Bosons with frustrated hopping on the breathing pyrochlore lattice at fixed chemical potential: moment bootstrap

Each site of the infinite breathing pyrochlore lattice (up and down tetrahedra share corners) holds any number of bosons, n = b†b. A site has 3 up bonds and 3 down bonds.
H = Σ_up (b_i†b_j + h.c.) + 3 Σ_down (b_i†b_j + h.c.) + 5 Σ n_i(n_i − 1) − 2 Σ n_i.
Bound e, the lowest energy per site over all particle numbers.

Bounds and proved ranges are rounded outwards (lower ends down, upper ends up). Gaps come from the rounded bounds.

For a first lower bound, dropping (b_i + b_j)†(b_i + b_j) ≥ 0 from every bond leaves 5n(n − 1) − 14n on each site. For n = 0, 1, 2, … this convex function starts 0, −14, −18, −12, 4, so e ≥ −18.

Trial states give the upper bounds −3.15 from a mean-field product with ⟨n⟩ = 0.92 and |⟨b⟩| = 0.82; −3.84 from a product of clusters of 4 sites.

The bootstrap works with the moments of a large periodic lattice's ground state, which stays a ground state when averaged over the space group, complex conjugation and the global phase. Let 1 be a neighbour of site 0 across an up bond and 2 be a neighbour across a down bond, and average over the choices. Then
e = −2⟨n⟩ + 5⟨b†²b²⟩ + 3⟨b₀†b₁⟩ + 9⟨b₀†b₂⟩.
Minimizing this under constraints that the ground state obeys gives a lower bound. For any operators O, the matrix ⟨O†O′⟩ is positive (positivity), and ⟨[H, O]⟩ = 0 (stationarity). As no O can lower the energy, the matrix G(O, O′) = ½⟨O†[H, O′] + O′†[H, O]⟩ is positive too (stability). For example,
G(b, b) = 2⟨n⟩ − 10⟨b†²b²⟩ − 3⟨b₀†b₁⟩ − 9⟨b₀†b₂⟩
G(b†, b†) = −2 + 18⟨n⟩ + 10⟨b†²b²⟩ + 3⟨b₀†b₁⟩ + 9⟨b₀†b₂⟩
G(n, n) = −3⟨b₀†b₁⟩ − 9⟨b₀†b₂⟩
G(b², b²) = −6⟨b†²b²⟩ − 20⟨b†³b³⟩ − 6⟨b₀†²b₀b₁⟩ − 18⟨b₀†²b₀b₂⟩
G(b†b², b†b²) = −8⟨b†²b²⟩ − 28⟨b†³b³⟩ − 10⟨b†⁴b⁴⟩ − 6⟨b₀†²b₀b₁⟩ − 18⟨b₀†²b₀b₂⟩ − 3⟨b₀†³b₀²b₁⟩ − 9⟨b₀†³b₀²b₂⟩
G(b†², b†²) = 12 + 144⟨n⟩ + 126⟨b†²b²⟩ + 20⟨b†³b³⟩ + 12⟨b₀†b₁⟩ + 36⟨b₀†b₂⟩ + 6⟨b₀†²b₀b₁⟩ + 18⟨b₀†²b₀b₂⟩
G(b, b†b²) = −8⟨b†²b²⟩ − 10⟨b†³b³⟩ − 3⟨b₀†²b₀b₁⟩ − 9⟨b₀†²b₀b₂⟩

The first rung is positivity for the operators 1, b₀², b₀³, and b, b† and n on site 0 and its 6 neighbours. Later rungs add stationarity and stability, which grow with the moments in use, and these groups of operators with their adjoints (not counting any that the first rung has):
hops (12 operators): b_i†b_j, n_j on bonds at site 0
far (36 operators): b within two steps
cubics (62 operators): b_i, n_i b_i, n_i b_j, b_i†b_j² on the hops' bonds
pairs (25 operators): b_i², b_i b_j there
quartics (37 operators): b_i†²b_i², b_i†²b_i b_j, n_i n_j there
integers: ⟨O†(n₀ − m)(n₀ − m − 1)O′⟩ is positive, for m = 0…3 and O of degree 2 or less
Each dual certificate is checked in interval arithmetic. Its residual is controlled by a priori bounds ⟨b†ᵏbᵏ⟩ ≤ 2.4, 3.4, 5.3, 9.6, … for k = 1, 2, …, which follow from G(bᵏ, bᵏ) ≥ 0.

Each row keeps the earlier constraints. Where there was a choice, the first column shows the gap that each candidate would leave, and the best was taken. Gaps to −3.84 are relative to the size of the best trial state's hopping energy, which is 2.51.
gap if added | added | moments | largest matrix | e ≥ | gap | seconds (other candidates excluded)
– | first rung | 11 | 8 | −6.06 | 88% | 0.02
– | stationarity and stability | 24 | 8 | −6.06 | 88% | 0.02
hops 43%, far 88%, cubics 48%, pairs 88%, quartics 86%, integers 86% | hops | 136 | 20 | −4.91 | 43% | 0.08
far 43%, cubics 34%, pairs 39%, quartics 30%, integers 43% | quartics | 335 | 57 | −4.60 | 30% | 0.3
far 30%, cubics 27%, pairs 30%, integers 29% | cubics | 874 | 57 | −4.51 | 27% | 2
far 25%, pairs 27%, integers 27% | far | 1350 | 57 | −4.48 | 25% | 7
pairs 25%, integers 25% | integers | 1350 | 57 | −4.46 | 25% | 6
– | pairs | 1350 | 57 | −4.46 | 25% | 7
The last rung has 148 stationarity equations. Its gap is 43% without stability, 34%* without quartics, 31% without hops, 28% without cubics, 26% without far and still 25% without any one of integers, stationarity or pairs. An asterisk means that the solver stalled short of the optimum, and the entry is the best that was certified with those constraints or some of them.

Some optimal moments of the first and last rungs follow. They are uncertified, and quantities at an optimum use their unrounded values. Extremizing a moment on the last rung, with the energy held below the best trial state's, proves a range for it. A dash marks a first-rung moment that isn't in e, or a range that wasn't calculated.
moment | first rung | last rung | proved range
⟨n⟩ | 1.10 | 1.00 | 0.76 to 1.23
⟨b†²b²⟩ | 0.11 | 0.20 | 0.06 to 0.54
⟨b₀†b₁⟩ | −0.37 | −0.26 | −0.35 to −0.008
⟨b₀†b₂⟩ | −0.367 | −0.297 | –
⟨n₀n₁⟩ | – | 0.989 | –
⟨b†³b³⟩ | – | 0.007 | –
At the last optimum, G(b, b†b²)² ≤ G(b, b) G(b†b², b†b²) reads 0.0376² ≤ 3.44 × 1.59. The bounds leave open whether the density is exactly 1. In all, −4.46 ≤ e ≤ −3.84. Fitted to the last rung's moments, the operator A ≈ b₀ + 0.58n₀b₀ + 0.019 Σ_up b_j + 1.01 Σ_down b_j − 0.0077n₀ Σ_up b_j − 0.0021n₀ Σ_down b_j − 0.0078 Σ_up n_j b_j + 0.52 Σ_down n_j b_j has ⟨A†A⟩ = 4.9×10⁻⁶ before rounding, against 1.0 for its first term alone, so its square is a nearly tight constraint.

With stationarity, stability, hops, quartics and cubics added, at other chemical potentials:
coefficient of Σ n | e ≥ | trial state's e | ⟨n⟩
3 | −0.45 | −0.19 | 0.19 to 0.73
1/2 | −2.24 | −1.55 | 0.46 to 1.08
−9/2 | −7.21 | −6.42 | 0.86 to 1.59
−7 | −10.72 | −9.67 | 1.10 to 1.86